Building a superpotential for a Coulomb centre inside an attractive shell, one function at a time

In the continuum in three dimensions, H = −½∇² + V(r) in atomic units, with V(r) = −1/r − e^(−(r − 3)²). Bound the lowest level E with ℓ = 0 and with ℓ = 1 by factorizing H. Errors are relative to the binding energy.

Bounds are rounded outwards (lower ones down, upper ones up). Errors come from the printed numbers, unless stated otherwise.

For ℓ = 0 and any φ(r), let A = d/dr − 1/r + φ. On reduced radial functions H = ½A†A + L, where L = V + ½(φ′ + 2φ/r − φ²), so E ≥ inf L (Barta), as A†A ≥ 0. If the solution of Au = 0 has a finite norm and energy, it gives the upper bound ⟨L⟩. Maximizing inf L is a convex problem. Of 27 candidate terms, each step adds the one that does best and can be rounded and proved in interval arithmetic, with near ties going to the shorter formula. A few of the others, picked by rank, are compared with it, using unrounded and uncertified optima. The tables give each step's bounds, L at a few radii, and the time to round and prove the lower bound. Errors are measured from the middle of the node count's interval.

1. Alone, 1/√r leaves an error of 48%. Using 1/(0.5 + r) instead would make it about the same, and using e^(−0.5r) instead would make it 1.1 times as large. With φ = 0.6/√r, L = 0.45/r^(3/2) − 1.18/r − e^(−(r − 3)²) ≥ −1.309, tightest at r ≈ 3.0. Here u = r exp(−1.2√r).
2. Adding r e^(−0.25r²) removes 13% of the error. That gain would be 26% as large with r/√(100 + r²), 14% with e^(−0.5r) and under 1% with 1/r. With φ = 1/√r − 0.5r e^(−0.25r²), L = 0.75/r^(3/2) − 1.5/r − 0.75e^(−0.25r²) + 0.5√r e^(−0.25r²) + 0.125r²e^(−0.25r²) − e^(−(r − 3)²) − 0.125r²e^(−0.5r²) ≥ −1.252, tightest at r ≈ 0.49 and 3.0. Here u = r exp(−2√r − e^(−0.25r²)).
3. Adding 1/(2 + r) removes 17% of the error. That gain would be 98% as large with e^(−0.2r), 57% with r e^(−2r) and under 1% with 1/r. The term 1/√r drops out. With φ = −r e^(−0.25r²) + 4/(2 + r), L = −1/r + 4/(r(2 + r)) − 10/(2 + r)² − 1.5e^(−0.25r²) + 0.25r²e^(−0.25r²) + 4r e^(−0.25r²)/(2 + r) − e^(−(r − 3)²) − 0.5r²e^(−0.5r²) ≥ −1.188, tightest at r ≈ 0.65 and 3.0.

A validated node count gives −0.8835 < E < −0.8834.
step | lower | error | upper | error | L(0.3) | L(1.5) | L(2.6) | L(3.5) | L(5) | time
1 | −1.309 | 48% | −0.429 | 51% | −1.195 | −0.647 | −1.199 | −1.047 | −0.214 | 10 ms
2 | −1.252 | 42% | −0.690 | 22% | −0.902 | −0.707 | −1.113 | −1.016 | −0.245 | 30 ms
3 | −1.188 | 34% | −0.776 | 12% | −0.405 | −0.749 | −1.038 | −1.009 | −0.293 | 40 ms

Refitting without one term multiplies the final unrounded error by 1.4 (r e^(−0.25r²)) and ∞ (1/(2 + r)). At step 3 the dual optimum (uncertified), the lowest-energy distribution that these terms can't rule out, puts probabilities 0.242 and 0.758 at r ≈ 0.654 and 3.04. Its ⟨r⟩ ≈ 2.46 and ⟨V⟩ ≈ −1.38 compare with the true 2.52 and −1.08.

For ℓ = 1, L = V + ½(φ′ + 4φ/r − φ²).

1. Alone, a constant leaves an error of 63%. Using 1/(10 + r) instead would make it about the same, and using e^(−0.1r) instead would make it 1.1 times as large. With φ = 0.7, L = 0.4/r − 0.245 − e^(−(r − 3)²) ≥ −1.113, tightest at r ≈ 3.0. Here u = r² exp(−0.7r).
2. Adding r e^(−0.25r²) removes 48% of the error. That gain would be 58% as large with r e^(−r). With φ = 1.2 − 1.28r e^(−0.25r²), L = 1.4/r − 0.72 − 3.2e^(−0.25r²) + 1.536r e^(−0.25r²) + 0.32r²e^(−0.25r²) − e^(−(r − 3)²) − 0.8192r²e^(−0.5r²) ≥ −0.908, tightest at r ≈ 0.92 and 3.2. Here u = r² exp(−1.2r − 2.56e^(−0.25r²)).
3. Adding e^(−r) removes 26% of the error. That gain would be 88% as large with r e^(−r²). With φ = 1.2 − 2r e^(−0.25r²) + 3.3e^(−r), L = 1.4/r − 0.72 + 6.6e^(−r)/r − 5.61e^(−r) − 5e^(−0.25r²) + 2.4r e^(−0.25r²) + 0.5r²e^(−0.25r²) − 5.445e^(−2r) − e^(−(r − 3)²) + 6.6r e^(−r(1 + 0.25r)) − 2r²e^(−0.5r²) ≥ −0.85, tightest at r ≈ 1.3 and 3.2.

A validated node count gives −0.6846 < E < −0.6845.
step | lower | error | upper | error | L(1) | L(2.2) | L(3) | L(3.8) | L(5) | time
1 | −1.113 | 63% | −0.538 | 21% | 0.137 | −0.590 | −1.112 | −0.667 | −0.183 | 8 ms
2 | −0.908 | 33% | −0.669 | 2.3% | −0.882 | −0.448 | −0.883 | −0.691 | −0.434 | 20 ms
3 | −0.85 | 24% | −0.666 | 2.7% | −0.669 | −0.543 | −0.826 | −0.667 | −0.450 | 40 ms

At step 2 the dual optimum (uncertified), the lowest-energy distribution that these terms can't rule out, puts probabilities 0.12 and 0.88 at r ≈ 0.926 and 3.18. Its ⟨r⟩ ≈ 2.91 and ⟨V⟩ ≈ −1.26 compare with the true 3.03 and −1.03.

These factorizations alone put the excitation energy below 0.52.